Weighted Anderson clusters for the spin-3/2 Heisenberg sawtooth chain with biquadratic exchange

Each cell n ∈ ℤ has spins aₙ and bₙ of length 3/2 (ħ = 1), and

H = Σₙ [aₙ·bₙ + bₙ·aₙ₊₁ + 0.5 aₙ·aₙ₊₁ + 0.1 [(aₙ·bₙ)² + (bₙ·aₙ₊₁)²] + 0.05 (aₙ·aₙ₊₁)²].

Bound the ground-state energy per cell, e, by sharing each coupling among its copies in a finite cluster, equally and then optimally.

Gaps come from the printed, rounded bounds.

If the translates of K add up to H, then e is at least K's lowest level. All bounds are verified and rounded outwards. On the consecutive sites a₁, b₁, a₂, equal shares give

K = a₁·b₁ + b₁·a₂ + (1/2) a₁·a₂ + (1/10) [(a₁·b₁)² + (b₁·a₂)²] + (1/20) (a₁·a₂)².

For total spin ½, with a₁ + b₁ of length 1 or 2, the matrix is [[−1127/320, 13√3/80], [13√3/80, −1023/320]]. The sectors of K begin at −1179/320 ≈ −3.684 for total spin ½ (2 multiplets), −2.699 for 3/2 (4), −1.270 for 5/2 (3), 549/320 ≈ 1.716 for 7/2 (2) and 441/64 ≈ 6.891 for 9/2 (1). So e ≥ −1179/320.

On the consecutive sites a₁, b₁, a₂, b₂ (written a₁…b₂), equal shares give

K = (1/2) (a₁·b₁ + a₂·b₂ + a₁·a₂) + b₁·a₂ + (1/20) [(a₁·b₁)² + (a₂·b₂)² + (a₁·a₂)²] + (1/10) (b₁·a₂)².

The lowest sectors of K begin at −2.699 for total spin 0 (4 multiplets), −3.477 for 1 (9), −3.565 for 2 (11) and −2.514 for 3 (10). So e ≥ −3.565.

The lowest multiplet has ⟨a₁·b₁⟩ = −0.87 and ⟨a₂·b₂⟩ = −2.45; ⟨(a₁·b₁)²⟩ = 1.01 and ⟨(a₂·b₂)²⟩ = 7.63. To first order, moving part of a positive coupling to a copy with a higher mean raises the level, though the joint optimum need not follow this for every copy. Optimizing and rounding gives

K = 0.25 a₁·b₁ + 0.75 a₂·b₂ + b₁·a₂ + 0.5 a₁·a₂ − 0.05 (a₁·b₁)² + 0.15 (a₂·b₂)² + 0.1 (b₁·a₂)² + 0.05 (a₁·a₂)².

The lowest sectors of K begin at −2.699 for total spin 0, −3.4022 for 1, −3.326 for 2 and −3.359 for 3. So e ≥ −3.403. This cluster's −3.401 in the table below uses the shares before rounding.

Matrix-product states of bond dimension χ give e ≤ −2.801 (χ = 2), −2.943 (χ = 4), −2.988 (χ = 8), −3.000 (χ = 16) and −3.002 (χ = 32 to 48). For 6 of the 9 clusters tried, picked by their results, the table has the lower bound with equal shares, that level's total spin, and the bound with optimized shares. A gap is the distance to −3.002 as a fraction of that bound's depth below the infinite-temperature energy of 75/64.

cluster | spins | states | equal shares | total spin | gap | optimized | gap | time
a₁b₁a₂ | 3 | 64 | −1179/320 | ½ | 16% | −1179/320 | 16% | 0.01 s
a₁…b₂ | 4 | 256 | −3.565 | 2 | 13% | −3.401 | 9.6% | 0.02 s
a₁…a₃ | 5 | 1024 | −3.359 | ½ | 8.6% | −3.134 | 3.2% | 0.1 s
a₁…b₃ | 6 | 4096 | −3.354 | 1 | 8.4% | −3.100 | 2.3% | 0.4 s
a₁…a₄ | 7 | 16384 | −3.285 | ½ | 6.8% | −3.069 | 1.6% | 2 s
b₁…b₄ | 7 | 16384 | −3.391 | 5/2 | 9.3% | −3.080 | 1.9% | 2 s

So −3.069 ≤ e ≤ −3.002. The lower bound comes from the row a₁…a₄, by a separate certificate that is not printed. Optimized, a₁…a₃ already beats the −3.285 of seven spins with equal shares. On a₁…b₃ optimizing gains 0.254. With the rest kept equal, reweighting aₙ·bₙ and bₙ·aₙ₊₁ alone recovers 78% of the unrounded gain; aₙ·aₙ₊₁ alone, 4%; (aₙ·bₙ)² and (bₙ·aₙ₊₁)² alone, 73%; (aₙ·aₙ₊₁)² alone, 19% (separate gains need not add up).

On a₁…a₄, the rounded shares below, listed from left to right, prove e ≥ −3.085. This cluster's −3.069 in the table above uses the shares before rounding. At the optimum, some state of the lowest level gives all copies of a term one mean. The means are uncertified.

term | copies' means at equal shares | new shares | common mean at the optimum | trial state
aₙ·bₙ | −2.71, −2.27, −1.57 | 0.07, 0.44, 0.49 | −2.099 | −2.118
bₙ·aₙ₊₁ | −1.57, −2.27, −2.71 | 0.49, 0.44, 0.07 | −2.098 | −2.118
aₙ·aₙ₊₁ | −0.83, 0.36, −0.83 | 0.12, 0.26, 0.12 | −0.352 | −0.215
(aₙ·bₙ)² | 7.45, 6.50, 3.65 | −0.01, 0.03, 0.08 | 5.760 | 5.861
(bₙ·aₙ₊₁)² | 3.65, 6.50, 7.45 | 0.08, 0.03, −0.01 | 5.760 | 5.861
(aₙ·aₙ₊₁)² | 1.93, 3.79, 1.93 | 0, 0.05, 0 | 3.052 | 3.363

Periodic rings have the uncertified energies per cell −2.9984 for 3 cells (above [−3.069, −3.002]) and −3.0219 for 4 (inside).

With coupling J on (aₙ·aₙ₊₁)², the cluster a₁…b₂ has these rounded best shares. The upper bounds use χ ≤ 16.

J | equal-share bound | shares of aₙ·bₙ | (aₙ·bₙ)² | e ≥ | e ≤
0.025 | −3.669 | 0.3, 0.7 | −0.05, 0.15 | −3.450 | −3.088
0.075 | −3.471 | 0.202, 0.798 | −0.061, 0.161 | −3.364 | −2.916
0.1 | −3.423 | 0.17, 0.83 | −0.07, 0.17 | −3.332 | −2.833
0.15 | −3.376 | 0.1, 0.9 | −0.1, 0.2 | −3.280 | −2.680